A band-filling lower bound for the Kondo lattice model on the stacked kagome lattice at n = 1

Spin-½ electrons move on an infinite three-dimensional lattice with sites A, B and C in each cell. Each site i also has a localized spin ½, labelled i′. Each cell's bonds, with the far end's cell offset in brackets, are of two types:
  α: A–B, A–C, B–C, B–A(1,0,0), C–A(0,1,0), B–C(1,−1,0), with t = 1
  β (between layers): A–A(0,0,1), B–B(0,0,1), C–C(0,0,1), with t = 0.25
Each site has six bonds.

  H = −Σ_bonds t T_ij + Σ_sites J_K S_i·S_i′,

with T_ij = Σ_σ (c†_iσ c_jσ + h.c.), n_i = n_i↑ + n_i↓ and S_i the spin at i. Here J_K = 1. There is n = 1 electron per site, and e is the ground-state energy per site. How well does Pauli's principle for composite fermions bound e?

Bounds are rounded outwards (lower ones down, upper ones up). Gaps and percentages come from the printed numbers.

All sites are equivalent, so a ground state averaged over lattice symmetries and spin rotations has ⟨n_iσ⟩ = 1/2. Let F_i = (S_i′·σ)c_i, with σ the Pauli matrices, and y = S_i·S_i′. Summed over spin, c†F = 2y and F†F = (3/4)n_i − 2y. The mean anticommutators are 1 for c and 3/4 − 2⟨y⟩ for F, with no cross term, and ⟨y⟩ ≥ −3/4 makes the latter at most 9/4. For any μ and λ, H − (μ − 3λ/4)N is a quadratic form in (c, F), and each level ε of the hopping matrix gives it the block [[ε − μ, 0.25 + λ/2], [0.25 + λ/2, λ]]. Since 0 ≤ A†A ≤ {A, A†} for any sum A of these operators, the matching block of occupations lies between 0 and diag(1, 9/4). Its least energy f is the sum of the negative eigenvalues of that diagonal matrix times the form's block. They solve E² − τE + D = 0, with τ the product's trace and D its determinant. With both spins,
  e ≥ μ − 0.75λ + 2 avg f(ε),
where avg is the mean over the levels.

At wave vector k the levels solve ε³ + (1.5 cos k₃)ε² − (5.625 + 2 cos k₁ + 2 cos k₂ + 2 cos(k₁ − k₂) − 0.375 cos 2k₃)ε + 4 + 4 cos k₁ + 4 cos k₂ − 2.90625 cos k₃ − 0.5 cos(k₁ + k₃) − 0.5 cos(k₁ − k₃) + 4 cos(k₁ − k₂) − 0.5 cos(k₂ + k₃) − 0.5 cos(k₂ − k₃) − 0.5 cos(k₁ − k₂ + k₃) − 0.5 cos(k₁ − k₂ − k₃) + 0.03125 cos 3k₃ = 0. Let w sum the products of t over the walks of j steps from A to each site. By j:
    1: 1 on B(−1,0,0), C(0,−1,0), B, C; 0.25 on A(0,0,−1), A(0,0,1). Σw² = 4.125.
    2: 4.125 on A; 1 on 12 sites; 0.5 on 8 sites; 0.0625 on A(0,0,−2), A(0,0,2). Σw² = 3971/128.
The moment M_j = avg ε^j is (−1)^j w at the start, and M_2j = Σw². These and longer walks give M_1 = 0, M_2 = 4.125, M_3 = −4, M_4 = 3971/128, M_5 = −65, M_6 ≈ 317.91, M_7 ≈ −944.78 and M_8 ≈ 3974.5. Numbers marked ≈ are rounded from exact fractions, which the later steps use.

A site's |t| add up to 4.5, so x = ε/4.5 lies in [−1, 1], and any polynomial p(x) ≤ f there gives a bound. It suffices that p ≤ 0, p ≤ τ and p² − τp + D ≥ 0, which exact root isolation confirms. The mean of x^j is M_j/4.5^j, shown rounded where it is long.
  μ = −0.1, λ = 0: τ = ε + 0.1, D = −0.140625, p = −2.338x² + 2.146x − 0.558, and −0.1 + 2(−0.558 − 2.338 × 11/54) gives e ≥ −2.1686.
  μ = 0.6, λ = 0.1: τ = ε − 0.375, D = 0.225ε − 0.3375, p = −1.06x⁴ − 2.59x³ − 2.332x² + 3.509x − 0.839, and 0.525 + 2(−0.839 − 2.332 × 11/54 − 2.59 × (−32/729) − 1.06 × 0.075655) gives e ≥ −2.0361.
  μ = 0.4, λ = 0.1: τ = ε − 0.175, D = 0.225ε − 0.2925, p = −0.101x⁶ + 1.871x⁵ + 1.401x⁴ − 2.544x³ − 3.179x² + 3.224x − 0.674, and 0.325 + 2(−0.674 − 3.179 × 11/54 − 2.544 × (−32/729) + 1.401 × 0.075655 + 1.871 × (−0.035225) − 0.101 × 0.038285) gives e ≥ −2.0224.
For the last, with each entry rounded from its exact value:
ε | τ | D | roots | f | p
−4.5 | −4.675 | −1.305 | −4.939, 0.264 | −4.939 | −5.104
−3.375 | −3.550 | −1.052 | −3.825, 0.275 | −3.825 | −3.826
−2.25 | −2.425 | −0.799 | −2.719, 0.294 | −2.719 | −2.735
−1.125 | −1.300 | −0.546 | −1.634, 0.334 | −1.634 | −1.635
0 | −0.175 | −0.293 | −0.635, 0.460 | −0.635 | −0.674
1.125 | 0.950 | −0.039 | −0.040, 0.990 | −0.040 | −0.099
2.25 | 2.075 | 0.214 | 0.109, 1.966 | 0 | −0.030
3.375 | 3.200 | 0.467 | 0.153, 3.047 | 0 | −0.248
4.5 | 4.325 | 0.720 | 0.173, 4.152 | 0 | −0.002

Upper bounds come from trial states. Uncorrelated sites, filled at random so as to minimize just the on-site terms, have energy −0.75. A Fermi sea among frozen local spins (hardly any net spin) gives e ≤ −1.7597. Separate rods holding 5/9 of the bonds, in matrix-product states of bond dimension 50, give e ≤ −1.6211. A gap is the distance from a lower bound to −1.7597, relative to the energy −0.75 + 1.7597 = 1.0097 gained over the uncorrelated sites.

Higher degrees use longer walks:
highest degree allowed | μ | λ | lower bound | gap | seconds
2 | −0.1 | 0 | −2.1686 | 40% | 0.2
4 | 0.6 | 0.1 | −2.0361 | 27% | 0.2
6 | 0.4 | 0.1 | −2.0224 | 26% | 0.2
8 | 0.41 | 0.04 | −1.9510 | 19% | 0.3
12 | 0.38 | 0.04 | −1.9456 | 18% | 0.5
16 | 0.38 | 0.05 | −1.9431 | 18% | 0.5
24 | 0.38 | 0.05 | −1.9431 | 18% | 1

Bounding the two parts of H separately gives −1.7548 for the free band (at degree 24) and −0.75 for the on-site term, or −2.5048 together, a gap of 74%. The table's last row closes 75% of that. With λ = 0, which leaves out the identity for F†F, degree 24 gives −1.9709 in place of −1.9431.

Anderson's bound instead spreads one cell of H − μN over equivalent terms of an operator h on the sites A000 B000 C000 A001, numbered from 1, and takes its lowest level over all particle numbers. Sites are named by position, so B100 is site B of cell (1,0,0). The best weights, at μ = 1.34, round to
  h = −4.45(T_12 + T_13)/2 − 1.55 T_23 − 0.75 T_14 + 2.08 S_1·S_1′ + 0.79(S_2·S_2′ + S_3·S_3′)/2 + 0.13 S_4·S_4′ − 1.36 n_1 − 2.75(n_2 + n_3)/2 + 0.09 n_4.
With 0, 1, 2, … electrons the lowest levels are about 0.00, −6.12, −10.94, −11.353, −11.375, −11.366, −11.00, −10.38, −8.04. The proved minimum gives e ≥ [−11.3751 + 1.34 × 3]/3 = −2.4517. A separate certificate, not shown, has less rounded coefficients, and its own minimum over all particle numbers gives −2.4510.
Below, n varies, and new upper bounds are from mean-field states.
n | separate parts | degree 24 | cluster | upper bound
1/4 | −1.0508 | −0.9302 | −1.2323 | −0.8651
1/2 | −1.8358 | −1.5605 | −2.2730 | −1.4615
3/4 | −2.3403 | −1.9014 | −2.7199 | −1.7829
1 | −2.5048 | −1.9431 | −2.4510 | −1.7597
The cluster never beats the degree-24 bound here.

Result: −1.9431 ≤ e ≤ −1.7597, a gap of 18%. The lower bound comes from band filling at degree 16, by a separate certificate that is not shown.